A sum of squares for two coupled anharmonic coordinates

(a) A particle in two dimensions has H = −∇² + V with V = x⁴/4 + 2y⁴ + xy/4 (ħ²/2m = 1). E₀ is its lowest energy. Enclose E₀ between a sum of squares and a Gaussian.
(b) As in (a), with V = x⁴/4 + 4y⁴ + xy/4.

Bounds are rounded outwards (lower ones down, upper ones up). Gaps and percentages come from the rounded numbers as printed.

(a) For any real vector field W, H = ΣAᵢ†Aᵢ + U with Aᵢ = ∂ᵢ + Wᵢ and U = V + div W − |W|². So E₀ ≥ min U.

W = (2x/3, 2y/3) has div W = 4/3 and |W|² = 4x²/9 + 4y²/9, so
  U = x⁴/4 + 2y⁴ − 4x²/9 + xy/4 − 4y²/9 + 4/3
    = (1/4)(x² − 2y²/5 − 8/9)² + (49/25)(y² − 10/63)² + (1/5)(xy + 5/8)² + 5227/5184
and E₀ ≥ 5227/5184 > 1.008.

W = (x/2, y) has div W = 3/2 and |W|² = x²/4 + y², so
  U = x⁴/4 + 2y⁴ − x²/4 + xy/4 − y² + 3/2
    = (1/4)(x² − y² − 1/2)² + (7/4)(y² − 5/14)² + (1/2)(xy + 1/4)² + 265/224
and E₀ ≥ 265/224 > 1.183.

Upper bound. Let ψ² be Gaussian with covariance C = [[α, κ], [κ, β]] and mean 0, so that its kinetic energy is tr C⁻¹/4. Here ⟨V⟩ = 3α²/4 + 6β² + κ/4. With α = 1/2, β = 1/4 and κ = 0, E₀ ≤ (1/2 + 1) + (3/16 + 3/8) = 33/16 < 2.063.

So 1.183 ≤ E₀ ≤ 2.063, a gap of 44% of the zero-point energy (2.01). Numerically (uncertified) E₀ ≈ 2.0020. On the same scale the lower bounds 1.008 and 1.183 miss it by 49% and 41%, and the upper by 3.0%.

(b) W = (2x/3, 2y/3) has div W = 4/3 and |W|² = 4x²/9 + 4y²/9, so
  U = x⁴/4 + 4y⁴ − 4x²/9 + xy/4 − 4y²/9 + 4/3
    = (1/4)(x² − 2y² − 8/9)² + 3(y² − 2/9)² + (xy + 1/8)² + 5039/5184
and E₀ ≥ 5039/5184 > 0.97.

W = (x/2, 3y/2) has div W = 2 and |W|² = x²/4 + 9y²/4, so
  U = x⁴/4 + 4y⁴ − x²/4 + xy/4 − 9y²/4 + 2
    = (1/4)(x² − y² − 1/2)² + (15/4)(y² − 1/3)² + (1/2)(xy + 1/4)² + 143/96
and E₀ ≥ 143/96 > 1.48.

W = (x/2 + y/20, x/20 + 3y/2) has div W = 2 and |W|² = 101x²/400 + xy/5 + 901y²/400, so
  U = x⁴/4 + 4y⁴ − 101x²/400 + xy/20 − 901y²/400 + 2
    = (1/4)(x² − 2y²/3 − 101/200)² + (35/9)(y² − 249/800)² + (1/3)(xy + 3/40)² + 996881/640000
and E₀ ≥ 996881/640000 > 1.55.

Upper bound. Here ⟨V⟩ = 3α²/4 + 12β² + κ/4. With α = 1/2, β = 1/4 and κ = 0, E₀ ≤ (1/2 + 1) + (3/16 + 3/4) = 39/16 < 2.44.

So 1.55 ≤ E₀ ≤ 2.44, a gap of 38% of the zero-point energy (2.36). Numerically (uncertified) E₀ ≈ 2.350. On the same scale the lower bounds 0.97, 1.48 and 1.55 miss it by 58%, 37% and 34%, and the upper by 3.8%.